Local energies for the transverse-field Ising model on a graph of six sites and ten bonds

The bonds ⟨ij⟩ are 1–2, 1–3, 2–3, 2–4, 2–5, 2–6, 3–4, 3–5, 3–6, 5–6. With Pauli matrices, H = Σ J ZᵢZⱼ − Σ h Xᵢ. Enclose the lowest eigenvalue E₀ for
  (a) J = −1; h = 3
  (b) J = 1; h = 3

Bounds are rounded outwards (lower ones down, upper ones up). Percentages come from the rounded numbers as printed.

(a) No off-diagonal element is positive, so by Perron–Frobenius some ground state is nonnegative and has every symmetry. Up to the site permutations (1 4), (2 3) and (5 6), and flipping all spins, the amplitudes (with their weights) are ψ₁ on ↑↑↑↑↑↑ (2), ψ₂ on ↓↑↑↑↑↑ (4), ψ₃ on ↑↓↑↑↑↑ (4), ψ₄ on ↑↑↑↑↓↑ (4), ψ₅ on ↓↓↑↑↑↑ (8), ψ₆ on ↓↑↑↓↑↑ (2), ψ₇ on ↓↑↑↑↓↑ (8), ψ₈ on ↑↓↓↑↑↑ (2), ψ₉ on ↑↓↑↑↓↑ (8), ψ₁₀ on ↑↑↑↑↓↓ (2), ψ₁₁ on ↓↓↓↑↑↑ (4), ψ₁₂ on ↓↓↑↓↑↑ (4), ψ₁₃ on ↓↓↑↑↓↑ (8), ψ₁₄ on ↓↑↑↓↓↑ (4). The weight w counts the configurations that share an amplitude. H is symmetric for the squared norm Σ wψ², and ⟨H⟩ = Σ wψ(Hψ)/Σ wψ². On the amplitudes, H acts as
  (Hψ)₁ = −10ψ₁ − 6ψ₂ − 6ψ₃ − 6ψ₄
  (Hψ)₂ = −3ψ₁ − 6ψ₂ − 6ψ₅ − 3ψ₆ − 6ψ₇
  (Hψ)₃ = −3ψ₁ − 6ψ₅ − 3ψ₈ − 6ψ₉
  (Hψ)₄ = −3ψ₁ − 4ψ₄ − 6ψ₇ − 6ψ₉ − 3ψ₁₀
  (Hψ)₅ = −3ψ₂ − 3ψ₃ − 3ψ₁₁ − 3ψ₁₂ − 6ψ₁₃
  (Hψ)₆ = −6ψ₂ − 2ψ₆ − 6ψ₁₂ − 6ψ₁₄
  (Hψ)₇ = −3ψ₂ − 3ψ₄ − 3ψ₁₁ − 6ψ₁₃ − 3ψ₁₄
  (Hψ)₈ = −6ψ₃ + 6ψ₈ − 6ψ₁₁ − 6ψ₁₄
  (Hψ)₉ = −3ψ₃ − 3ψ₄ + 2ψ₉ − 3ψ₁₂ − 6ψ₁₃ − 3ψ₁₄
  (Hψ)₁₀ = −6ψ₄ − 2ψ₁₀ − 6ψ₁₁ − 6ψ₁₂
  (Hψ)₁₁ = −6ψ₅ − 6ψ₇ − 3ψ₈ − 3ψ₁₀ + 2ψ₁₁
  (Hψ)₁₂ = −6ψ₅ − 3ψ₆ − 6ψ₉ − 3ψ₁₀
  (Hψ)₁₃ = −6ψ₅ − 6ψ₇ − 6ψ₉ + 2ψ₁₃
  (Hψ)₁₄ = −3ψ₆ − 6ψ₇ − 3ψ₈ − 6ψ₉ + 4ψ₁₄
The row sums are −28, −24, −18, −22, −18, −20, −18, −12, −16, −20, −16, −18, −16, −14, so E₀ ≥ −28 (Gershgorin).

For any positive ψ, the lowest level is a weighted average of the entry-by-entry ratios Hψ/ψ, as the overlap of ψ with that nonnegative ground state shows. So the least ratio is a lower bound (Barta), while ⟨H⟩ is an upper bound. ψ = (6, 4, 3, 4, 3, 3, 3, 2, 3, 4, 3, 3, 3, 2) gives Hψ = (−126, −87, −60, −82, −57, −60, −57, −36, −48, −68, −48, −57, −48, −43), with ratios −21, −21.75, −20, −20.5, −19, −20, −19, −18, −16, −17, −16, −19, −16, −21.5. The least gives E₀ ≥ −87/4 = −21.75, and ⟨H⟩ = (−1512 − 1392 − 720 − 1312 − 1368 − 360 − 1368 − 144 − 1152 − 544 − 576 − 684 − 1152 − 344)/(72 + 64 + 36 + 64 + 72 + 18 + 72 + 8 + 72 + 32 + 36 + 36 + 72 + 16) = −6314/335 ≤ −18.8477.

ψ = (17, 11, 7, 9, 6, 8, 6, 4, 6, 7, 5, 6, 5, 5) gives Hψ = (−332, −213, −135, −180, −117, −148, −120, −78, −99, −134, −95, −117, −98, −88), with ratios of about −19.53, −19.36, −19.29, −20, −19.5, −18.5, −20, −19.5, −16.5, −19.14, −19, −19.5, −19.6, −17.6. The least gives E₀ ≥ −20, and ⟨H⟩ = (−11288 − 9372 − 3780 − 6480 − 5616 − 2368 − 5760 − 624 − 4752 − 1876 − 1900 − 2808 − 3920 − 1760)/(578 + 484 + 196 + 324 + 288 + 128 + 288 + 32 + 288 + 98 + 100 + 144 + 200 + 100) = −3894/203 ≤ −19.1822.

Hence −20 ≤ E₀ ≤ −19.1822, a gap of 8.9% of the trial energy's depth below the best unsymmetrized configuration (at −10). Numerically (uncertified) E₀ ≈ −19.2343, so the lower bound has 94% of the slack.

(b) Now
  (Hψ)₁ = 10ψ₁ − 6ψ₂ − 6ψ₃ − 6ψ₄
  (Hψ)₂ = −3ψ₁ + 6ψ₂ − 6ψ₅ − 3ψ₆ − 6ψ₇
  (Hψ)₃ = −3ψ₁ − 6ψ₅ − 3ψ₈ − 6ψ₉
  (Hψ)₄ = −3ψ₁ + 4ψ₄ − 6ψ₇ − 6ψ₉ − 3ψ₁₀
  (Hψ)₅ = −3ψ₂ − 3ψ₃ − 3ψ₁₁ − 3ψ₁₂ − 6ψ₁₃
  (Hψ)₆ = −6ψ₂ + 2ψ₆ − 6ψ₁₂ − 6ψ₁₄
  (Hψ)₇ = −3ψ₂ − 3ψ₄ − 3ψ₁₁ − 6ψ₁₃ − 3ψ₁₄
  (Hψ)₈ = −6ψ₃ − 6ψ₈ − 6ψ₁₁ − 6ψ₁₄
  (Hψ)₉ = −3ψ₃ − 3ψ₄ − 2ψ₉ − 3ψ₁₂ − 6ψ₁₃ − 3ψ₁₄
  (Hψ)₁₀ = −6ψ₄ + 2ψ₁₀ − 6ψ₁₁ − 6ψ₁₂
  (Hψ)₁₁ = −6ψ₅ − 6ψ₇ − 3ψ₈ − 3ψ₁₀ − 2ψ₁₁
  (Hψ)₁₂ = −6ψ₅ − 3ψ₆ − 6ψ₉ − 3ψ₁₀
  (Hψ)₁₃ = −6ψ₅ − 6ψ₇ − 6ψ₉ − 2ψ₁₃
  (Hψ)₁₄ = −3ψ₆ − 6ψ₇ − 3ψ₈ − 6ψ₉ − 4ψ₁₄
The row sums are −8, −12, −18, −14, −18, −16, −18, −24, −20, −16, −20, −18, −20, −22, so E₀ ≥ −24.

ψ = (2, 3, 4, 3, 4, 4, 4, 6, 4, 4, 5, 4, 4, 5) gives Hψ = (−40, −48, −72, −54, −72, −64, −72, −120, −80, −64, −88, −72, −80, −98), with ratios −20, −16, −18, −18, −18, −16, −18, −20, −20, −16, −17.6, −18, −20, −19.6. The least gives E₀ ≥ −20, and ⟨H⟩ = (−160 − 576 − 1152 − 648 − 2304 − 512 − 2304 − 1440 − 2560 − 512 − 1760 − 1152 − 2560 − 1960)/(8 + 36 + 64 + 36 + 128 + 32 + 128 + 72 + 128 + 32 + 100 + 64 + 128 + 100) = −1225/66 ≤ −18.5606.

ψ = (6, 8, 12, 9, 12, 10, 12, 20, 13, 10, 14, 11, 13, 16) gives Hψ = (−114, −144, −228, −162, −213, −190, −219, −372, −248, −184, −262, −210, −248, −304), with ratios of about −19, −18, −19, −18, −17.75, −19, −18.25, −18.6, −19.08, −18.4, −18.71, −19.09, −19.08, −19. The least gives E₀ ≥ −210/11 ≥ −19.0910, and ⟨H⟩ = (−1368 − 4608 − 10944 − 5832 − 20448 − 3800 − 21024 − 14880 − 25792 − 3680 − 14672 − 9240 − 25792 − 19456)/(72 + 256 + 576 + 324 + 1152 + 200 + 1152 + 800 + 1352 + 200 + 784 + 484 + 1352 + 1024) = −5673/304 ≤ −18.6611.

Hence −19.0910 ≤ E₀ ≤ −18.6611, a gap of 3.4% of the trial energy's depth below the best unsymmetrized configuration (at −6). Numerically E₀ ≈ −18.6742, so the lower bound has 97% of the slack.